Diffusion coefficient of an exclusion process with neighbour-dependent hopping

Each site of an infinite chain is empty (0) or holds a particle (1). Strings of adjacent sites change at these rates:
0100 ⇌ 0010: 2 both ways
0101 ⇌ 0011: 1 both ways
1100 ⇌ 1010: 10 both ways
1101 ⇌ 1011: 2 both ways
In equilibrium the sites are independent, and 0, 1 have probabilities 1/2, 1/2. Particles are conserved, so there is no gap: if nothing else is conserved, hydrodynamics predicts that a wave of small wave number k relaxes at the rate Dk². Bound the Green–Kubo coefficient D.

Bounds are rounded outwards (lower ones down, upper ones up). Percentages come from the printed bounds, and the one after “at least” is rounded down.

The density is 1/2, and the particle number's variance per site is χ = 1/4. By the Varadhan–Spohn formula, Dχ is the infimum of ΣPc(d + δG)². The sum is over the forward moves, of probability P, rate c and particle displacement d, and δG is the change in any weighted count G of local patterns. G = 0 gives Dχ ≤ (1/16)(2) + (1/16) + (1/16)(10) + (1/16)(2) = 15/16, so D ≤ 15/4.

Upper bounds. Let N count a pattern, with * for any site. Scaling one count optimally removes b²/A, where b = ΣPc·d·δG and A = ΣPc·δG². For G = N(11), the flux Pc splits by (d, δG) as (1, −1): 5/8, (1, 0): 1/4, (1, 1): 1/16. The best distinct gains from a pattern of up to 4 sites that contains no 0, alone or less its mirror image:
G | b | A | D ≤
N(11) | −9/16 | 11/16 | 1.910
N(1*1) | 9/16 | 37/32 | 2.656
N(111) | −9/32 | 13/32 | 2.972
N(11*1) | 7/64 | 9/32 | 3.580
N(1111) | −9/64 | 7/32 | 3.389
N(1*11) − N(11*1) | −7/32 | 75/128 | 3.424

Lower bounds. Take other reversible rates a, of either sign, on the same moves, such that forward minus backward rates in a window equal h(window less its last site) − h(window less its first). Then ΣPa·δG = 0 for every G, and Cauchy–Schwarz gives Dχ ≥ (ΣPad)²/Σ(Pa²/c).
With each rule padded to 4 sites, take a = 1 for 0100→0010, 1 for 0101→0011, 1 for 1100→1010, 1 for 1101→1011. Then h = [*1*], where brackets test a pattern. So Dχ ≥ (1/4)²/(21/160), and D ≥ 40/21.

Optimizing over all patterns, or all such rates, within a window:
sites | independent choices of a | D ≥ | D ≤ | seconds
2 | – | – | 1.9091 | <0.01
3 | – | – | 1.9091 | <0.01
4 | 2 | 1.9047 | 1.90760 | <0.01
5 | – | – | 1.90751 | 0.01
6 | 4 | 1.9062 | 1.90737 | 0.03
7 | – | – | 1.90734 | 0.1
8 | 10 | 1.90714 | 1.90733 | 0.6
10 | 32 | 1.90724 | – | 1

So 1.90724 ≤ D ≤ 1.90733, a width of 0.0047% of the upper bound. The uncorrelated estimate G = 0 is too high by at least 96%. With the same rates at other densities (a on 8 sites, G on 7):
density | bound from G = 0 | D ≥ | D ≤
1/10 | 2.630 | 1.967 | 1.968
1/4 | 3.313 | 1.930 | 1.931
3/4 | 3.313 | 1.930 | 1.931
9/10 | 2.630 | 1.967 | 1.968